The order of the low levels of B₂⁸⁺ at R = 0.6 bohr

Two electrons move in the continuum around fixed nuclei: B(1) and B(2) are a distance R apart, where R = 0.6. In atomic units Ĥ = h₁ + h₂ + 1/r₁₂, with h = −∇²/2 − 5/r_B(1) − 5/r_B(2). Energies omit the nuclear repulsion, 25/0.6 ≈ 41.667. The point group is D∞h, of whose rotations about the z axis only multiples of 45° are used to sort the states. Levels are numbered 1¹Σg⁺, 2¹Σg⁺, … in each sector. How much of their order can be proved?

Bounds are rounded outwards (lower ones down, upper ones up). Gaps come from the printed numbers.

The states of h below −2.36 are counted by the eigenvalues above 1 of its Birman–Schwinger kernel. Expanding that in 1300 Sturmians, with a bound on the rest, shows that eigenvalue number 31 is at most 0.969, so there are only 30: 6×σg + 4×σu + 4×πu + 2×πg + 2×δg + δu + φu. Gaussian orbitals |i⟩ approximate those, and 2×σg + σu + πg + πu more allow for correlation. Bounds on their residuals prove h ≥ Σ eᵢ|i⟩⟨i| − 2.36(1 − P), where P projects on all 37. These are the main ones used below, with their radius about the centre of charge and their e:

orbital | √⟨r²⟩ | e
1σg | 0.388 | −22.774
1σu | 0.470 | −17.537
1πu | 0.719 | −9.662
2σg | 1.01 | −7.973
3σg | 0.93 | −6.438
2σu | 1.2 | −6.330
1πg | 1.1 | −5.743
1δg | 1.2 | −5.098
2πu | 1.6 | −4.687
4σg | 2.0 | −4.065

Without repulsion a configuration has its bare energy, the sum of its e. A state with an electron outside P is only known to lie above −22.774 − 2.36 = −25.134, a ceiling on every bound from these orbitals. Bazley's projection restores part of the repulsion: by Cauchy–Schwarz, 1/r₁₂ is at least the operator that is (Q r₁₂ Q)⁻¹ on a set Q of configurations and 0 elsewhere, so that replacement lowers every level. Here Q holds all 1369 products, and the true Ĥ in the same space gives upper bounds (11 s). Each gap is relative to the level's distance below the one-electron ion at −22.772.

level | leading configuration (uncertified) | its bare energy | lower | upper | gap
1¹Σg⁺ | (1σg)² 99% | −22.774 − 22.774 = −45.548 | −43.156 | −43.001 | 0.77%
1³Σu⁺ | 1σg 1σu over 99% | −22.774 − 17.537 = −40.311 | −38.735 | −38.706 | 0.18%
1¹Σu⁺ | 1σg 1σu 99% | −22.774 − 17.537 = −40.311 | −37.417 | −37.091 | 2.3%
2¹Σg⁺ | (1σu)² 98% | −17.537 − 17.537 = −35.074 | −32.877 | −32.650 | 2.3%
1³Πu | 1σg 1πu over 99% | −22.774 − 9.662 = −32.436 | −31.034 | −30.996 | 0.46%
1¹Πu | 1σg 1πu 98% | −22.774 − 9.662 = −32.436 | −30.824 | −30.717 | 1.3%
1³Σg⁺ | 1σg 2σg 99% | −22.774 − 7.973 = −30.747 | −29.653 | −29.636 | 0.25%
3¹Σg⁺ | 1σg 2σg 98% | −22.774 − 7.973 = −30.747 | −29.517 | −29.453 | 0.96%
2³Σu⁺ | 1σg 2σu 99% | −22.774 − 6.330 = −29.104 | −28.156 | −28.131 | 0.47%
2¹Σu⁺ | 1σg 2σu 97% | −22.774 − 6.330 = −29.104 | −28.087 | −28.024 | 1.2%
2³Σg⁺ | 1σg 3σg 98% | −22.774 − 6.438 = −29.212 | −28.024 | −27.958 | 1.3%
4¹Σg⁺ | 1σg 3σg 96% | −22.774 − 6.438 = −29.212 | −27.941 | −27.806 | 2.7%
1³Πg | 1σg 1πg 98% | −22.774 − 5.743 = −28.517 | −27.500 | −27.454 | 0.98%
1¹Πg | 1σg 1πg 96% | −22.774 − 5.743 = −28.517 | −27.492 | −27.438 | 1.2%
1³Δg | 1σg 1δg 98% | −22.774 − 5.098 = −27.872 | −27.013 | −26.944 | 1.7%
1¹Δg | 1σg 1δg 98% | −22.774 − 5.098 = −27.872 | −27.009 | −26.932 | 1.9%
2³Πu | 1σg 2πu 98% | −22.774 − 4.687 = −27.461 | −26.703 | −26.678 | 0.64%
2¹Πu | 1σg 2πu 96% | −22.774 − 4.687 = −27.461 | −26.657 | −26.606 | 1.3%
3³Σg⁺ | 1σg 4σg 98% | −22.774 − 4.065 = −26.839 | −26.214 | −26.195 | 0.56%
5¹Σg⁺ | 1σg 4σg 96% | −22.774 − 4.065 = −26.839 | −26.176 | −26.139 | 1.1%
2³Πg | 1σu 1πu 96% | −17.537 − 9.662 = −27.199 | −25.804 | −25.766 | 1.3%
2¹Πg | 1σu 1πu 80% | −17.537 − 9.662 = −27.199 | −25.758 | −25.693 | 2.2%

The same calculation puts every other level at −25.633 or above, so exactly 7·1 + 5·2 + 5·3 + 5·6 = 62 states lie lower, counting each level's spin and spatial degeneracy. The proved order is 1¹Σg⁺ < 1³Σu⁺ < 1¹Σu⁺ < 2¹Σg⁺ < 1³Πu < 1¹Πu < 1³Σg⁺ < 3¹Σg⁺ < 2³Σu⁺ < {2¹Σu⁺, 2³Σg⁺} < 4¹Σg⁺ < {1³Πg, 1¹Πg} < {1³Δg, 1¹Δg} < 2³Πu < 2¹Πu < 3³Σg⁺ < 5¹Σg⁺ < 2³Πg < 2¹Πg, with overlapping enclosures in braces. Repulsion puts 5¹Σg⁺ below 2¹Πg, although 1σg 4σg starts 0.360 above 1σu 1πu.

Separate Temple–Lehmann bounds with correlated Gaussians narrow 1¹Σg⁺ to [−43.0082519, −43.0082221], 1³Σu⁺ to [−38.7077291, −38.7077014] and 1¹Σu⁺ to [−37.1092670, −37.1092218].

Where one configuration makes up at least half of both a triplet and a singlet of the same symmetry, the best of these enclosures test Hund's rule. The means are those of the pure configuration in each spin:

configuration | levels | ⟨r₁₂⟩ | ⟨1/r₁₂⟩ | singlet − triplet | lower level
1σg 1σu | 1³Σu⁺, 1¹Σu⁺ | 0.696, 0.407 | 1.62, 3.34 | [1.5984344, 1.5985073] | triplet
1σg 1πu | 1³Πu, 1¹Πu | 0.796, 0.716 | 1.47, 1.80 | [0.172, 0.317] | triplet
1σg 2σg | 1³Σg⁺, 3¹Σg⁺ | 1.02, 1.00 | 1.14, 1.35 | [0.119, 0.200] | triplet
1σg 2σu | 2³Σu⁺, 2¹Σu⁺ | 1.20, 1.19 | 0.998, 1.13 | [0.044, 0.132] | triplet
1σg 3σg | 2³Σg⁺, 4¹Σg⁺ | 0.932, 0.918 | 1.30, 1.47 | [0.017, 0.218] | triplet
1σg 1πg | 1³Πg, 1¹Πg | 1.08, 1.07 | 1.11, 1.17 | [−0.038, 0.062] | undecided
1σg 1δg | 1³Δg, 1¹Δg | 1.22, 1.22 | 0.953, 0.971 | [−0.065, 0.081] | undecided
1σg 2πu | 2³Πu, 2¹Πu | 1.54, 1.53 | 0.801, 0.880 | [0.021, 0.097] | triplet
1σg 4σg | 3³Σg⁺, 5¹Σg⁺ | 1.89, 1.88 | 0.657, 0.721 | [0.019, 0.075] | triplet
1σu 1πu | 2³Πg, 2¹Πg | 0.803, 0.791 | 1.46, 1.61 | [0.008, 0.111] | triplet